Density-matrix bounds for FSiC⁻ as the Si–C bond stretches, (8e, 7o)

The model geometry is Cs, with these bond lengths in Å: Si–C 1.71; Si–F 1.69. Angle: F–Si–C 143°. From there Si–C is set to r = 1.5, 1.71, 2.1, 2.5, 2.9, 3.4 and 4.3 Å, the pieces moving rigidly. At each point H is the Coulomb Hamiltonian of 8 electrons in the 7 natural orbitals of a ¹A′ CASSCF/def2-SVP solution, with 11 inner orbitals (9 a′, 2 a″) kept full. This finite model is defined by its integrals in double precision, and its lower bounds say nothing about the continuum.

Orbitals at 1.71 Å (Cs labels; main atomic weights):
1 (a′): σ(Si–C); C 2s 65%, Si 3s 16%
2 (a′): mixed; C 2p 67%, Si 3p 16%
3 (a″): π(Si–C); C 2p 51%, Si 3p 47%
4 (a′): mixed; Si 3p 32%, Si 3s 27%, C 2p 25%
5 (a′): in-plane π*(Si–C); C 2p 62%, Si 3p 20%
6 (a″): π*(Si–C); Si 3p 49%, C 2p 49%
7 (a′): σ*(Si–C); Si 3p 33%, C 2p 31%, Si 3s 21%

E(r) is H's lowest singlet eigenvalue, in millihartree (mEh) from −425.858 hartree. The correlation energy will mean its depth below the restricted Hartree–Fock solution of H that is reached from Φ, the closed-shell determinant of these orbitals with most weight in that state. How do the lower bounds hold up along this path, and do MP2 or coupled cluster fall below them?

Energy bounds are rounded outwards (lower ones down, upper ones up), and MP2, CCSD and CCSD(T) energies towards E. The bounds' gaps, and the percentages that follow, come from the printed numbers.

⟨H⟩ is linear in the one- and two-electron density matrices (the moments), so its minimum under conditions that every state obeys is a lower bound, here certified in interval arithmetic. The minimizing moments are called the optimum. With annihilators a, occupations n = a†a and their total N, ⟨B†B⟩ ≥ 0 for any linear combination B of monomials aa (D), a†a† (Q) or a†a (G). For aaa (T1) or a†aa (T2), the three-electron terms cancel in ⟨B†B + BB†⟩ ≥ 0. The moments are spin-invariant, and obey the sum rules ⟨X(N − 8)⟩ = ⟨XS_z⟩ = 0 for X = 1 or a†a.

Full CI gives the trial state Ψ (¹A′), which is numerically exact, so the gaps below are the lower bounds' own slack.
r | natural occupations | weight of Φ | correlation energy | E ≤
1.5 Å | 1.99 1.96 1.92 1.84 0.16 0.09 0.04 | 0.86 | 114 | −85.663
1.71 Å | 1.99 1.95 1.89 1.85 0.15 0.11 0.05 | 0.85 | 119 | −127.350
2.1 Å | 1.98 1.93 1.83 1.81 0.19 0.18 0.08 | 0.80 | 131 | −90.35
2.5 Å | 1.98 1.94 1.72 1.66 0.35 0.28 0.08 | 0.69 | 143 | −37.67
2.9 Å | 1.98 1.96 1.51 1.42 0.58 0.49 0.06 | 0.51 | 163 | −5.82
3.4 Å | 2.00 1.96 1.19 1.18 0.82 0.81 0.05 | 0.30 | 164 | 9.20
4.3 Å | 2.00 1.95 1.05 1.03 0.97 0.95 0.05 | 0.20 | 166 | 16.93

Lower bounds, with each gap as a share of the correlation energy:
r | DQ | DQG | DQG+T1 | DQG+T1+T2
1.5 Å | −625 (473%) | −97.72 (11%) | −92.26 (5.8%) | −86.590 (0.81%)
1.71 Å | −728 (505%) | −141.68 (12%) | −135.67 (7.0%) | −128.674 (1.1%)
2.1 Å | −839 (571%) | −109.62 (15%) | −102.36 (9.2%) | −92.87 (1.9%)
2.5 Å | −951 (639%) | −60.6 (16%) | −53.56 (11%) | −41.73 (2.8%)
2.9 Å | −1050 (641%) | −27.5 (13%) | −21.80 (9.8%) | −10.75 (3.0%)
3.4 Å | −1144 (703%) | −6.32 (9.5%) | −1.01 (6.2%) | 5.96 (2.0%)
4.3 Å | −1337 (816%) | 3.33 (8.2%) | 6.65 (6.2%) | 10.82 (3.7%)
mean seconds | 0.06 | 0.1 | 0.2 | 1.5

Next is the DQG optimum, uncertified. An eigenvalue is the least value of a condition's mean square over B with coefficients of norm 1 (– if above −10⁻⁵). At 2.9 Å and 4.3 Å another singlet is so close that the optimum may resemble a mixture of states.
r | DQG gap | largest difference from Ψ's occupations | T1 eigenvalue | T2 eigenvalue | gap closed by T1
1.5 Å | 12.057 | 0.037 | −0.016 | −0.022 | 45%
1.71 Å | 14.33 | 0.041 | −0.019 | −0.026 | 42%
2.1 Å | 19.27 | 0.049 | −0.027 | −0.035 | 38%
2.5 Å | 22.93 | 0.056 | −0.034 | −0.044 | 31%
2.9 Å | 21.68 | 0.082 | −0.039 | −0.058 | 26%
3.4 Å | 15.52 | 0.096 | −0.046 | −0.069 | 34%
4.3 Å | 13.60 | 0.070 | −0.030 | −0.058 | 24%

At 1.71 Å, Ψ has the leading weights |2222000⟩ 0.851, |2220200⟩ 0.042, |2211110⟩ 0.031 (digits are occupations of that point's natural orbitals, in order). The DQG optimum violates T2, for example on orbitals 3 [π(Si–C)], 4 [mixed], 5 [in-plane π*(Si–C)] and 6 [π*(Si–C)]. Take B₁ = a†₃↓a₆↓a₄↑ and B₂ = a†₄↓a₅↓a₄↑ (braces are anticommutators).
rounded mean of | Ψ | DQG
{B₁†, B₁} = (1−n₃↓)n₄↑n₆↓ + n₃↓(1−n₄↑)(1−n₆↓) = n₃↓ − n₃↓n₄↑ − n₃↓n₆↓ + n₄↑n₆↓ | 0.081 | 0.082
{B₂†, B₂} = n₄↑(1−n₄↓)n₅↓ + (1−n₄↑)n₄↓(1−n₅↓) | 0.031 | 0.020
{B₁†, B₂} = −[n₄↑ + (1−n₄↑)]a†₄↓a†₆↓a₅↓a₃↓ = −a†₄↓a†₆↓a₅↓a₃↓ | 0.041 | 0.049
In the last column the cross term's size exceeds the Cauchy–Schwarz limit √(0.082×0.020) = 0.040. For B = B₁ − 2B₂, ⟨B†B + BB†⟩ = 0.082 + 4×0.020 − 4×0.049 = −0.034, against 0.041 in Ψ. Alone, this 2×2 block gives E ≥ −141.42, closing 1.8% of the gap.

That optimum also violates T1, for example on orbitals 2 [mixed], 3 [π(Si–C)] and 7 [σ*(Si–C)]. For B = a₇↑a₃↑a₂↑, {B†, B} = n₂↑n₃↑n₇↑ + (1−n₂↑)(1−n₃↑)(1−n₇↑) = 1 − n₂↑ − n₃↑ − n₇↑ + n₂↑n₃↑ + n₂↑n₇↑ + n₃↑n₇↑ has the mean 0.002 in Ψ, but −0.004 in that optimum. Alone, this inequality gives E ≥ −141.56, closing 0.8% of the gap.

At 2.5 Å, where the DQG gap is largest in mEh, Ψ has the leading weights |2222000⟩ 0.686, |2220200⟩ 0.092, |2211110⟩ 0.066. The DQG optimum violates T1, for example on orbitals 2 [σ*(Si–C, Si–F)], 4 [π(Si–C)] and 5 [π*(Si–C)]. Take B₁ = a₅↑a₂↓a₂↑ and B₂ = a₅↑a₄↓a₄↑.
rounded mean of | Ψ | DQG
{B₁†, B₁} = n₂↑n₂↓n₅↑ + (1−n₂↑)(1−n₂↓)(1−n₅↑) = 1 − n₂↑ − n₂↓ − n₅↑ + n₂↑n₂↓ + n₂↑n₅↑ + n₂↓n₅↑ | 0.161 | 0.168
{B₂†, B₂} = n₄↑n₄↓n₅↑ + (1−n₄↑)(1−n₄↓)(1−n₅↑) | 0.006 | 0.001
{B₁†, B₂} = [n₅↑ + (1−n₅↑)]a†₂↑a†₂↓a₄↓a₄↑ = a†₂↑a†₂↓a₄↓a₄↑ | 0.020 | 0.041
In the last column the cross term's size exceeds the Cauchy–Schwarz limit √(0.168×0.001) = 0.013. For B = B₁ − 3B₂, ⟨B†B + BB†⟩ = 0.168 + 9×0.001 − 6×0.041 = −0.069, against 0.095 in Ψ. Alone, this 2×2 block gains next to nothing.

That optimum also violates T2, for example on orbitals 2 [σ*(Si–C, Si–F)], 3 [in-plane π(Si–C)] and 4 [π(Si–C)]. Take B₁ = a†₄↓a₃↑a₂↑, B₂ = a†₂↓a₄↑a₃↑ and B₃ = a†₃↓a₄↑a₃↑.
rounded mean of | Ψ | DQG
{B₁†, B₁} = n₂↑n₃↑(1−n₄↓) + (1−n₂↑)(1−n₃↑)n₄↓ = n₄↓ + n₂↑n₃↑ − n₂↑n₄↓ − n₃↑n₄↓ | 0.100 | 0.122
{B₂†, B₂} = (1−n₂↓)n₃↑n₄↑ + n₂↓(1−n₃↑)(1−n₄↑) | 0.037 | 0.025
{B₃†, B₃} = n₃↑(1−n₃↓)n₄↑ + (1−n₃↑)n₃↓(1−n₄↑) | 0.010 | 0.005
{B₁†, B₂} = [n₃↑ + (1−n₃↑)]a†₂↑a†₂↓a₄↓a₄↑ = a†₂↑a†₂↓a₄↓a₄↑ | 0.020 | 0.041
{B₁†, B₃} = [n₃↑ + (1−n₃↑)]a†₂↑a†₃↓a₄↓a₄↑ = a†₂↑a†₃↓a₄↓a₄↑ | −0.004 | −0.009
{B₂†, B₃} = −[n₃↑n₄↑ − (1−n₃↑)(1−n₄↑)]a†₃↓a₂↓ = (1 − n₃↑ − n₄↑)a†₃↓a₂↓ | 0.004 | 0.013
For B = B₁ − 2B₂ + 2B₃, the last column gives ⟨B†B + BB†⟩ = 0.122 + 4×0.025 + 4×0.005 − 4×0.041 − 4×0.009 − 8×0.013 = −0.062, against 0.160 in Ψ. Alone, this 3×3 block gains next to nothing.

At 4.3 Å, Ψ has the leading weights |2211110⟩ 0.242, |2222000⟩ 0.204, |2220200⟩ 0.186. The DQG optimum violates T2, for example on orbitals 2 [C 2s], 3 [π(Si–C)] and 6 [π*(Si–C)]. Take B₁ = a†₂↓a₆↑a₂↑ and B₂ = a†₂↓a₃↑a₂↑.
rounded mean of | Ψ | DQG
{B₁†, B₁} = n₂↑(1−n₂↓)n₆↑ + (1−n₂↑)n₂↓(1−n₆↑) = n₂↓ − n₂↑n₂↓ + n₂↑n₆↑ − n₂↓n₆↑ | 0.001 | 0.000
{B₂†, B₂} = n₂↑(1−n₂↓)n₃↑ + (1−n₂↑)n₂↓(1−n₃↑) | 0.001 | −0.001
{B₁†, B₂} = [n₂↑(1−n₂↓) − (1−n₂↑)n₂↓]a†₆↑a₃↑ = (n₂↑ − n₂↓)a†₆↑a₃↑ | 0.000 | −0.009
The last column's −0.001 for B₂ is already impossible, and the cross term makes it worse. For B = B₁ + B₂, ⟨B†B + BB†⟩ = 0.000 − 0.001 − 2×0.009 = −0.019, against 0.002 in Ψ. Alone, this 2×2 block, the better of two tried, gives E ≥ 3.50, closing 1.3% of the gap.

MP2, CCSD (iterated from the CISD amplitudes) and CCSD(T) are floating-point values for the same H, on the restricted Hartree–Fock solution that Φ relaxes to. A value below a lower bound is marked with the first rung that shows it. A – means that the method was not run, the reference being too poor, or did not converge. Unmarked values lie above E.
r | HOMO–LUMO gap (hartree) | MP2 | CCSD | CCSD(T)
1.5 Å | 0.42 | −66.1 | −81.9 | −84.21
1.71 Å | 0.40 | −104.0 | −122.1 | −126.05
2.1 Å | 0.37 | −55.1 | −82.8 | −88.55
2.5 Å | 0.28 | 42.3 | −26.8 | −45.9 < DQG+T1+T2
2.9 Å | 0.23 | 119.5 | 1.9 | −49.2 < DQG
3.4 Å | 0.22 | 145.7 | – | –
4.3 Å | 0.17 | 157.0 | – | –
CCSD(T) is below this H's exact energy at 2.5 Å and 2.9 Å, at 2.9 Å by at least −10.75 − (−49.2) = 38.45 mEh (24% of the correlation energy).

One point's lower bound and another's upper bound enclose E(4.3 Å) − E(1.71 Å), which the trial energies put at 144.28.
conditions | at least | at most | width over that
DQG | 3.33 − (−127.350) = 130.68 | 16.93 − (−141.68) = 158.61 | 19%
DQG+T1 | 6.65 − (−127.350) = 134 | 16.93 − (−135.67) = 152.6 | 13%
DQG+T1+T2 | 10.82 − (−127.350) = 138.17 | 16.93 − (−128.674) = 145.604 | 5.2%
DQG proves that 1.71 Å is the lowest of these points in this orbital space, whereas DQ cannot rule out 1.5 Å, 2.1 Å, 2.5 Å, 2.9 Å, 3.4 Å or 4.3 Å.